Building a superpotential for a string-breaking potential for bottomonium, one function at a time

In the continuum in three dimensions, H = −0.2∇² + V(r), in GeV and GeV⁻¹, for two quarks of mass 5, with V(r) = −0.5/r + 2(1 − e^(−0.1r)). Bound the lowest level E with ℓ = 2 and with ℓ = 4 by factorizing H. Errors are relative to the binding energy below V(∞) = 2.

Bounds are rounded outwards (lower ones down, upper ones up). Errors come from the printed numbers, unless stated otherwise.

For ℓ = 2 and any φ(r), let A = d/dr − 3/r + φ. On reduced radial functions H = 0.2A†A + L, where L = V + 0.2(φ′ + 6φ/r − φ²), so E ≥ inf L (Barta), as A†A ≥ 0. If the solution of Au = 0 has a finite norm and energy, it gives the upper bound ⟨L⟩. Maximizing inf L is a convex problem. Of 27 candidate terms, each step adds the one that does best and can be rounded and proved in interval arithmetic, with near ties going to the shorter formula. A few of the others, picked by rank, are compared with it, using unrounded and uncertified optima. The tables give each step's bounds, L at a few radii, and the time to round and prove the lower bound. Errors are measured from the middle of the node count's interval.

1. Alone, a constant leaves an error of 3.2%. Using 1/(10 + r) instead would make it 1.4 times as large, and using e^(−0.1r) instead would make it 1.5 times as large. With φ = 1.2, L = 0.94/r + 1.712 − 2e^(−0.1r) ≥ 0.53, tightest at r ≈ 2.4. Here u = r³ exp(−1.2r).
2. Adding e^(−0.2r) removes 99% of the error. That gain would be 99% as large with r e^(−0.1r), 97% with r/(100 + r²) and under 1% with 1/r. With φ = 2.298 − 1.832e^(−0.2r), L = 2.2576/r + 0.9438392 − 2e^(−0.1r) − 2.1984e^(−0.2r)/r + 1.7572544e^(−0.2r) − 0.6712448e^(−0.4r) ≥ 0.57465, tightest at r ≈ 1.9 and 3.7. Here u = r³ exp(−2.298r − 9.16e^(−0.2r)).
3. Adding r e^(−0.25r²) removes 51% of the error. That gain would be 91% as large with r/(4 + r²), 63% with 1/(0.5 + r) and under 1% with 1/r. With φ = 2.32 − 1.8803e^(−0.2r) + 0.012r e^(−0.25r²), L = 2.284/r + 0.92352 − 2e^(−0.1r) − 2.25636e^(−0.2r)/r + 1.8201304e^(−0.2r) − 0.707105618e^(−0.4r) + 0.0168e^(−0.25r²) − 0.011136r e^(−0.25r²) − 0.0012r²e^(−0.25r²) + 0.00902544r e^(−0.05r(4 + 5r)) − 0.0000288r²e^(−0.5r²) ≥ 0.57482, tightest at r ≈ 2.0 and 4.5.
4. Adding r/(100 + r²) removes 73% of the error. That gain would be 96% as large with r e^(−0.01r²). With φ = 2.51 − 2.075e^(−0.2r) + 0.00907r e^(−0.25r²) − 2.983r/(100 + r²), φ′ = 0.415e^(−0.2r) + 0.004535(2 − r²)e^(−0.25r²) + 2.983(10 + r)(r − 10)/(100 + r²)² and L ≥ 0.574937, tightest at r ≈ 1.3 and 2.4.

A validated node count gives 0.57498134 < E < 0.57498135.
step | lower | error | upper | error | L(0.9) | L(1.9) | L(2.7) | L(3.6) | L(5) | time
1 | 0.53 | 3.2% | 0.586 | 0.77% | 0.929 | 0.553 | 0.533 | 0.578 | 0.687 | 7 ms
2 | 0.57465 | 0.023% | 0.5749828 | 0.00010% | 0.58361 | 0.57467 | 0.57483 | 0.57467 | 0.57616 | 30 ms
3 | 0.57482 | 0.011% | 0.57498145 | 7.4×10⁻⁶% | 0.57659 | 0.57482 | 0.57497 | 0.57505 | 0.57504 | 70 ms
4 | 0.574937 | 0.0031% | 0.57498146 | 8.1×10⁻⁶% | 0.575537 | 0.574961 | 0.574945 | 0.574953 | 0.575451 | 0.1 s

Refitting without one term multiplies the final unrounded error by 46 (a constant), 36 (e^(−0.2r)), 4.7 (r e^(−0.25r²)) and 3.7 (r/(100 + r²)). At step 4 the dual optimum (uncertified), the lowest-energy distribution that these terms can't rule out, puts probabilities 0.13, 0.59 and 0.28 at r ≈ 1.3, 2.5 and 3.9. Its ⟨r⟩ ≈ 2.74 and ⟨V⟩ ≈ 0.270 compare with the true 2.74 and 0.270.

For ℓ = 4, L = V + 0.2(φ′ + 10φ/r − φ²).

1. Alone, a constant leaves an error of 3.0%. Using 1/(10 + r) instead would make it 1.6 times as large, and using e^(−0.1r) instead would make it 1.8 times as large. With φ = 1.3, L = 2.1/r + 1.662 − 2e^(−0.1r) ≥ 0.846, tightest at r ≈ 3.9. Here u = r⁵ exp(−1.3r).
2. Adding e^(−0.2r) removes 98% of the error. That gain would be 98% as large with r/(100 + r²). With φ = 2.07 − 1.79e^(−0.2r), L = 3.64/r + 1.14302 − 2e^(−0.1r) − 3.58e^(−0.2r)/r + 1.55372e^(−0.2r) − 0.64082e^(−0.4r) ≥ 0.87893, tightest at r ≈ 4.3. Here u = r⁵ exp(−2.07r − 8.95e^(−0.2r)).
3. Adding e^(−0.1r) removes 79% of the error. That gain would be 99.5% as large with r/√(25 + r²). With φ = 2.32 − 1.31e^(−0.2r) − 0.6912e^(−0.1r), L = 4.14/r + 0.92352 − 1.3824e^(−0.1r)/r − 1.3447424e^(−0.1r) − 2.62e^(−0.2r)/r + 1.172528512e^(−0.2r) − 0.3621888e^(−0.3r) − 0.34322e^(−0.4r) ≥ 0.8795, tightest at r ≈ 3.0 and 5.2.

A validated node count gives 0.87965088 < E < 0.87965090.
step | lower | error | upper | error | L(2) | L(3.1) | L(4.1) | L(5.2) | L(7) | time
1 | 0.846 | 3.0% | 0.8876 | 0.71% | 1.075 | 0.873 | 0.847 | 0.877 | 0.969 | 6 ms
2 | 0.87893 | 0.064% | 0.879663 | 0.0011% | 0.87924 | 0.87945 | 0.87895 | 0.87975 | 0.88791 | 30 ms
3 | 0.8795 | 0.013% | 0.87965129 | 0.000036% | 0.88149 | 0.87952 | 0.87960 | 0.87951 | 0.88072 | 60 ms

At step 3 the dual optimum (uncertified), the lowest-energy distribution that these terms can't rule out, puts probabilities 0.45 and 0.55 at r ≈ 3.05 and 5.08. Its ⟨r⟩ ≈ 4.17 and ⟨V⟩ ≈ 0.547 compare with the true 4.17 and 0.546.

These factorizations alone put the excitation energy between 0.30451 and 0.30472.